A two-dimensional exciton with Rashba coupling in both bands

In effective atomic units, H = ½p² + (σ_xp_y − σ_yp_x) − 0.2(τ_xp_y − τ_yp_x) − 1/r describes the relative motion at zero total momentum, with Pauli matrices σ and τ for the two carriers and no exchange. Enclose E, the lowest level with J_z = L_z + (σ_z + τ_z)/2 = 0 and odd parity under x → −x combined with σ_xτ_x, in the 2D continuum.

Bounds are rounded outwards (lower ones down, upper ones up), and each ε up to which W ≥ 0 is proved is rounded down. Gaps and percentages come from the printed numbers.

The mirror parity makes the two helicities opposite, so the couplings subtract. Without the attraction, H₀ has in this sector the lowest band ½p² − √((1.2p_y)² + (1.2p_x)²). Its minimum is at |p| = 1.2, where the energy is E₀ = −1.2²/2 = −0.72. Below, a label (m, spin) stands for its normalized projection on the mirror sector, so that m = 0 with ↑↓ has the spinor (|↑↓⟩ − |↓↑⟩)/√2.

Absorbing the coupling into a matrix gauge field costs at most (1.44 + 1.44)/2, so the diamagnetic inequality gives E ≥ −2 − 1.44 = −3.44. Giving 0.31p² to the attraction puts its lowest level in this sector, n = 1/2, at −2/0.62. Then the band of H₀ − 0.31p² starts at −1.2²/0.76 = −36/19. Together, E ≥ −5.121. From above, the trial function e^(−λr) with n, m, spin = 1/2, 0, ↑↓ has ⟨H⟩ = 0.5λ² − 2λ, and λ = 2 gives E ≤ −2.

To prove E ≥ ε, show that H − ε has no negative eigenvalue. For a share t of the kinetic energy, write H − ε = [t(p² + λ²)/2 − 1/r] + W. The bracket is diagonal in the Sturmians, which are Coulomb functions with the common exponent λ and ⟨1/r⟩ = 1. Its entries are tλn − 1, with n = radial nodes + |m| + ½, so only the first few are negative. If W ≥ 0, then W ≥ WP(PWP)⁻¹PW for any projector P (Aronszajn), and with P on a few Sturmians that leaves a finite matrix. For one function φ, with w = ⟨s, Wφ⟩ on each Sturmian s, the determinant changes sign, so that one negative eigenvalue is lifted, if ⟨φ, Wφ⟩ + Σw²/(tλn − 1) < 0. Sturmians left out of a table have w = 0.

Take t = 0.57, λ = 2.5 and ε = −3.46. Then the band of H₀ − 0.285p² starts at −1.2²/0.86 = −72/43. That is at least ε + tλ²/2 = −1.67875, so W ≥ 0. For the single Sturmian φ with n, m, spin = 1/2, 0, ↑↓,
  Wφ = [0.5375/r + 0.335 + (σ_xp_y − σ_yp_x) − 0.2(τ_xp_y − τ_yp_x)]φ.
The table has each operator's element between s and φ at λ = 1. By scaling, w is their sum with the weights 0.335/2.5 = 0.134, 1 and −0.2, plus 0.5375 for s = φ.
s (n, m, spin) | overlap | σ_xp_y − σ_yp_x | τ_xp_y − τ_yp_x | w | tλn − 1 | w²/(tλn − 1)
1/2, 0, ↑↓ | 1/2 | 0 | 0 | 0.6045 | −0.2875 | −1.271
3/2, 0, ↑↓ | −1/2 | 0 | 0 | −0.06700 | 1.1375 | 0.0039
3/2, 1, ↓↓ | 0 | √2/2 | −√2/2 | 0.8485 | 1.1375 | 0.6329
The last column and ⟨φ, Wφ⟩ = 0.6045 add up to −0.030 < 0. That lifts the bracket's only negative entry, so E ≥ −3.46.

A mixture φ = Σ c·s does better, at t = 0.53, λ = 2.5 and ε = −3.24. Then the band of H₀ − 0.265p² starts at −1.2²/0.94 = −72/47. That covers ε + tλ²/2 = −1.58375. With ⟨X⟩ for ⟨s, Xφ⟩ at λ = 2.5,
  w = ⟨s, Wφ⟩ = 1.175·n·c + 0.115⟨1⟩ + ⟨σ_xp_y − σ_yp_x⟩ − 0.2⟨τ_xp_y − τ_yp_x⟩.
s (n, m, spin) | c | ⟨1⟩ | ⟨σ_xp_y − σ_yp_x⟩ | ⟨τ_xp_y − τ_yp_x⟩ | w | tλn − 1 | w²/(tλn − 1)
1/2, 0, ↑↓ | 20 | 4.0000 | −4.2426 | 4.2426 | 7.1189 | −0.3375 | −150.16
3/2, 0, ↑↓ | 0 | −3.6000 | 0 | 0 | −0.41400 | 0.9875 | 0.174
3/2, 1, ↓↓ | −6 | −3.60000 | 14.8492 | −14.8492 | 6.8300 | 0.9875 | 47.239
5/2, 0, ↑↓ | −1 | −1.0000 | 4.2426 | −4.2426 | 2.0386 | 2.3125 | 1.7971
5/2, 1, ↓↓ | 0 | 2.0785 | 0 | 0 | 0.23903 | 2.3125 | 0.0247
7/2, 0, ↑↓ | 0 | 0.60000 | 0 | 0 | 0.069000 | 3.6375 | 0.00131
7/2, 1, ↓↓ | 0 | 0 | −1.7321 | 1.7321 | −2.0785 | 3.6375 | 1.1877
Here Σ cw = 99.36 and the last column sums to −99.74. Their total is negative, so E ≥ −3.24.

Now P takes all Sturmians with n ≤ N. The upper bound is Rayleigh–Ritz's in the same shells, with its own λ, and both are checked in interval arithmetic.
N | functions | λ | t | lower | upper | gap/binding | seconds, given λ
1/2 | 1 | 2.6 | 0.545 | −3.44 | −2.0 | 0.57 | 0.008
3/2 | 3 | 2.5 | 0.539 | −3.250 | −3.171 | 0.031 | 0.009
5/2 | 5 | 2.5 | 0.536 | −3.2305 | −3.2223 | 0.0033 | 0.009
9/2 | 9 | 2.5 | 0.536 | −3.2287872 | −3.228740 | 1.9e-5 | 0.009
13/2 | 13 | 2.5 | 0.53 | −3.22877770 | −3.22877744 | 1.0e-7 | 0.008
The binding energy obeys 2.50877744 ≤ E₀ − E ≤ 2.50877770, and relative gaps use its lower end. The earlier lower bounds fall short of the best upper one by 8.4% (diamagnetic inequality), 75% (shared kinetic energy), 9.2% (one-function projection) and 0.45% (mixture).

Perturbation theory from −2 adds −1.44 (|m| = 1) at second order. Its total, −3.440, is below the best lower bound by 8.4% of the binding energy.

At N = 9/2 and λ = 2.5, a small t leaves more Sturmians with tλn < 1, and a large t makes W ≥ 0 fail sooner:
t | 1/(tλ) | W ≥ 0 is proved up to ε = | lower
0.05 | 8.00 | −0.915 | none found
0.1 | 4.00 | −1.113 | −3.2298
0.3 | 1.33 | −1.967 | −3.228858
0.536 | 0.746 | −3.227 | −3.2287872
0.76 | 0.526 | −5.375 | −5.38

The best Ritz function's moments (uncertified), with the first trial's in brackets, are ⟨1/r⟩ ≈ 4.25 (4.00), ⟨r⟩ ≈ 0.458 (0.500), ⟨σ_xp_y − σ_yp_x⟩ ≈ −1.84 (0), ⟨τ_xp_y − τ_yp_x⟩ ≈ 1.84 (0) and ⟨σ·τ⟩ ≈ −2.07 (−3.00). The weights of abs(m) = 0 and 1 are 0.7681 and 0.2319.

Other levels, bounded the same way:
sector | level | lower | upper | level − E ≥ | ≤
J_z = 0, even mirror parity | 1 | −2.5850 | −2.5849 | 0.6437 | 0.6439
J_z = 1 | 1 | −2.9544 | −2.9543 | 0.2743 | 0.2745
J_z = 2 | 1 | −1.2703 | −1.2702 | 1.9584 | 1.9586

The sector's lowest level of H + g(σ_xp_y − σ_yp_x) is concave in g, and its slope is the mean ⟨σ_xp_y − σ_yp_x⟩. So the chords between lower bounds at ±g and E ≤ −3.22877744 enclose that mean.
g | lower at g | lower at −g | mean ≥ | ≤
0.3 | −3.83050400 | −2.72763330 | −2.01 | −1.67
0.03 | −3.28457834 | −3.17397802 | −1.861 | −1.826
0.003 | −3.23431287 | −3.22325253 | −1.8452 | −1.8416